Bounds on the charge gap of 9H-purine in the extended Hubbard model

The molecule is C₅H₄N₄, with the SMILES c1ncc2nc[nH]c2n1. Its nine heavy atoms, numbered in that order, have one π orbital each, and the 10 bonds are 1–2–…–9, 1–9 and 4–8. The Hamiltonian is H = −t Σ hᵢⱼ + Σ εᵢnᵢ + U Σ nᵢ↑nᵢ↓ + V Σ (nᵢ − zᵢ)(nⱼ − zⱼ), where hᵢⱼ = Σσ (c†ᵢσ cⱼσ + h.c.) hops along a bond. Here t = 1, U = 8 and V = 1.5 on the bonds, so energies are in units of t. The site energy εᵢ is −0.5 on nitrogens 2, 5 and 9, −5.5 on nitrogen 7, and 0 elsewhere. The core charge zᵢ is 2 on atom 7, and 1 elsewhere.

E(N) is the lowest energy of this finite lattice model with N π electrons and any spin. We bound Δ = E(11) + E(9) − 2E(10), the model's ionization energy less its electron affinity.

Bounds are rounded outwards (lower ones down, upper ones up). Differences and percentages come from the printed numbers.

The Hückel levels are −5.8609, −2.2517, −1.6596, −1.2390, −0.7525, 0.6703, 0.8679, 1.2131 and 2.0124, so 10 free electrons close a shell below a gap of 1.4228. Atom by atom, the frontier orbitals are (0.39, 0.13, −0.35, −0.39, 0.40, 0.49, −0.03, −0.34, 0.16) at −0.7525 and (0.38, 0.09, −0.48, 0.23, 0.30, −0.59, 0.09, 0.02, −0.34) at 0.6703. The interaction alone is least for occupations such as 111111111, 111112111 and 111112121, with 9, 10 and 11 electrons.

energy | N = 9 | N = 10 | N = 11 | second difference
free electrons | −22.7749 | −23.5274 | −22.8571 | 1.4228
least interaction energy | 0 | 6.5 | 13 | 0
best determinant found (upper bounds) | −10.002 | −7.372 | −0.564 | 4.178
Lanczos vector (upper bounds) | −11.010 | −8.236 | −1.814 | 3.648

The Lanczos vectors have spins 1/2, 0 and 1/2. To prove Δ > 0, lower bounds on E(9) and E(11) must add up to more than 2×(−8.236) = −16.472. For each N we minimize ⟨H⟩ over moments for which ⟨A†B⟩ is a positive semidefinite matrix and ⟨A†(Σnᵢ − N)⟩ = 0, and verify the dual solution in interval arithmetic. For N = 9 and 11 every multiplet has a member with total Sᶻ = ½, so that is fixed too. Rung 0 draws A and B from 1, cᵢσ, nᵢ, nᵢ↑nᵢ↓, cᵢ↑cᵢ↓ and the spins Sᵢ, and each later rung adds a family, all together with adjoints, spin-rotated images and i ↔ j.

rung | added | most moments | seconds | E(9) ≥ | E(10) ≥ | E(11) ≥ | Δ ≥ | Δ ≤
0 | – | 495 | 0.7 | −18.838 | −15.565 | −8.023 | −10.389 | 18.306
1 | nᵢ↓cᵢ↑ on the 9 atoms | 711 | 1 | −13.545 | −10.288 | −4.790 | −1.863 | 7.752
2 | c†ᵢσ cⱼσ′ and cᵢσ cⱼσ′ on the 10 bonds | 2091 | 16 | −12.369 | −9.186 | −3.345 | 0.758 | 5.548
3 | Sᶻᵢcⱼ↑ + S⁻ᵢcⱼ↓ on the 10 bonds | 2907 | 30 | −11.996 | −8.809 | −3.083 | 1.393 | 4.794
4 | nᵢcⱼ↑ on the 10 bonds | 4287 | 95 | −11.725 | −8.645 | −2.621 | 2.126 | 4.466

Rung 2 is the first to prove Δ > 0. By the last, 10 electrons are favoured over both 9 and 11 for every chemical potential between −8.236 + 11.725 = 3.489 and −2.621 + 8.236 = 5.615. From rung 4 on, the interaction provably widens the free gap of 1.4228. The last brackets on the three energies are 0.715, 0.409 and 0.807 wide, which makes that on Δ 2.340 wide, or 64% of the trial states' |Δ|.

Rung 3 gives these bounds when it is told less about the sector.

rung 3 with | E(9) ≥ | E(10) ≥ | E(11) ≥ | Δ ≥ | Δ ≤
no condition on Sᶻ | −12.081 | −8.809 | −3.180 | 1.211 | 4.794
only ⟨Σnᵢ⟩ = N | −12.084 | −8.810 | −3.180 | 1.208 | 4.796

These are some of the last rung's uncertified moments, with the trial states' in brackets.

moment | N = 9 | N = 10 | N = 11
⟨n₁⟩ | 0.958 (0.980) | 0.991 (0.988) | 1.108 (1.118)
⟨n₂⟩ | 0.993 (1.010) | 1.024 (1.018) | 1.171 (1.137)
⟨n₃⟩ | 0.958 (0.982) | 0.998 (0.994) | 1.122 (1.127)
⟨n₄⟩ | 0.938 (0.969) | 1.004 (1.004) | 1.143 (1.161)
⟨n₅⟩ | 0.973 (0.976) | 1.033 (1.030) | 1.143 (1.152)
⟨n₆⟩ | 0.940 (0.909) | 1.042 (1.035) | 1.115 (1.106)
⟨n₇⟩ | 1.312 (1.216) | 1.839 (1.876) | 1.875 (1.893)
Σ⟨nᵢ↑nᵢ↓⟩ | 0.755 (0.640) | 1.445 (1.433) | 2.327 (2.338)

For other values of V rung 2 gives:

V | E(9) | E(10) | E(11) | Δ ≥ | trial Δ | Δ ≤
0 | [−11.546, −10.480] | [−8.373, −7.596] | [−2.340, −1.230] | 1.306 | 3.482 | 5.036
1 | [−12.036, −10.802] | [−8.871, −7.994] | [−2.964, −1.583] | 0.988 | 3.603 | 5.357
2 | [−12.765, −11.268] | [−9.558, −8.519] | [−3.778, −2.098] | 0.495 | 3.672 | 5.750
4 | [−16.126, −14.432] | [−12.844, −11.217] | [−7.035, −4.916] | −0.727 | 3.086 | 6.340
8 | [−49.722, −49.646] | [−43.559, −42.627] | [−32.292, −31.738] | 3.240 | 3.870 | 5.734